Diffusion coefficient of a lattice gas whose particles have two internal states

Each site of an infinite chain is empty (0) or holds one particle, in state X or Y. Strings of adjacent sites change at these rates, which add where two rules make the same change:
X0 ⇌ 0X: 4 both ways
Y0 ⇌ 0Y: 1 both ways
X ⇌ Y: 2 forward, 4/3 back
XY ⇌ YY: 1 forward, 2/3 back
YX ⇌ YY: 1 forward, 2/3 back
In equilibrium the sites are independent, and 0, X, Y have probabilities 2/7, 2/7, 3/7. Particles are conserved, so there is no gap: if nothing else is conserved, hydrodynamics predicts that a wave of small wave number k relaxes at the rate Dk². Bound the Green–Kubo coefficient D.

Bounds are rounded outwards (lower ones down, upper ones up). Percentages come from the printed bounds, and the one after “at least” is rounded down.

The density is 5/7, and the particle number's variance per site is χ = 10/49. By the Varadhan–Spohn formula, Dχ is the infimum of ΣPc(d + δG)². The sum is over the forward moves, of probability P, rate c and particle displacement d, and δG is the change in any weighted count G of local patterns. G = 0 gives Dχ ≤ (4/49)(4) + (6/49) = 22/49, so D ≤ 11/5.

Upper bounds. Let N count a pattern, with * for any site. Scaling one count optimally removes b²/A, where b = ΣPc·d·δG and A = ΣPc·δG². For G = N(XY) − N(YX), the flux Pc splits by (d, δG), apart from (0, 0), as (0, −1): 52/343, (0, 1): 52/343, (1, −2): 24/2401, (1, −1): 120/2401, (1, 0): 58/343, (1, 1): 384/2401, (1, 2): 144/2401. The distinct gains from a pattern of up to 3 sites that contains no 0, alone or less its mirror image:
G | b | A | D ≤
N(XY) | 36/343 | 200/343 | 2.108
N(XXY) | 72/2401 | 0.2251 | 2.181
N(XYY) | 108/2401 | 0.3384 | 2.171
N(XY) − N(YX) | 72/343 | 272/343 | 1.928
N(XXY) − N(YXX) | 144/2401 | 0.2570 | 2.132
N(XYY) − N(YYX) | 216/2401 | 0.4712 | 2.116
Together, N(XY) − N(YX), N(X*Y) − N(Y*X) and N(XYY) − N(YYX) have A = [[13328,−3528,5544], [−3528,12656,3384], [5544,3384,7920]]/16807 and b = (72/343, 0, 216/2401). The weights −A⁻¹b = (−0.336, −0.119, 0.0949) remove b·A⁻¹b, and give D ≤ 1.897.

Lower bounds. Take other reversible rates a, of either sign, on the same moves, such that forward minus backward rates in a window equal h(window less its last site) − h(window less its first). Then ΣPa·δG = 0 for every G, and Cauchy–Schwarz gives Dχ ≥ (ΣPad)²/Σ(Pa²/c).
With each rule padded to 2 sites (an odd extra site goes on the right), take a = 6 for X0→0X (c = 4), 5 for Y0→0Y (c = 1), 1 for XY→YY (c = 3), −1 for YX→YY (c = 1), and otherwise 0. Here c counts only the rules as padded. Then h = 6[X] + 5[Y], where brackets test a pattern. So Dχ ≥ (54/49)²/(194/49), and D ≥ 729/485.
With each rule padded to 3 sites (an odd extra site goes on the right), take a = 20 for X00→0X0 (c = 4), 20 for X0X→0XX (c = 4), 20 for X0Y→0XY (c = 4), 9 for Y00→0Y0 (c = 1), 9 for Y0X→0YX (c = 1), 9 for Y0Y→0YY (c = 1), 6 for 0XX→0YX (c = 2), 6 for 0XY→0YY (c = 2), −6 for XX0→XY0 (c = 2), −7 for YX0→YY0 (c = 3), −1 for YXX→YYX (c = 3), −1 for YXY→YYY (c = 3), 1 for XY0→YY0 (c = 1), 1 for XYX→YYX (c = 1), 1 for XYY→YYY (c = 1), and otherwise 0. Here c counts only the rules as padded. Then h = 20[X*] − 6[XX] − 6[XY] + 9[Y*] + 4[YX] + 4[YY]. So Dχ ≥ (134/49)²/(6954/343), and D ≥ 1.807.

Optimizing over all patterns, or all such rates, within a window:
sites | independent choices of a | D ≥ | D ≤ | seconds
2 | 2 | 1.5032 | 1.928 | <0.01
3 | 4 | 1.808 | 1.8965 | <0.01
4 | 15 | 1.853 | 1.8926 | 0.05
5 | 41 | 1.8824 | 1.8922 | 0.6
6 | 128 | 1.8876 | – | 1

So 1.8876 ≤ D ≤ 1.8922, a width of 0.24% of the upper bound. The uncorrelated estimate G = 0 is too high by at least 16%. With the same rates at other densities (a on 5 sites, G on 4):
density | bound from G = 0 | D ≥ | D ≤
5/23 | 2.200 | 2.072 | 2.083
5/11 | 2.200 | 1.968 | 1.981
15/17 | 2.200 | 1.837 | 1.846
45/47 | 2.200 | 1.819 | 1.827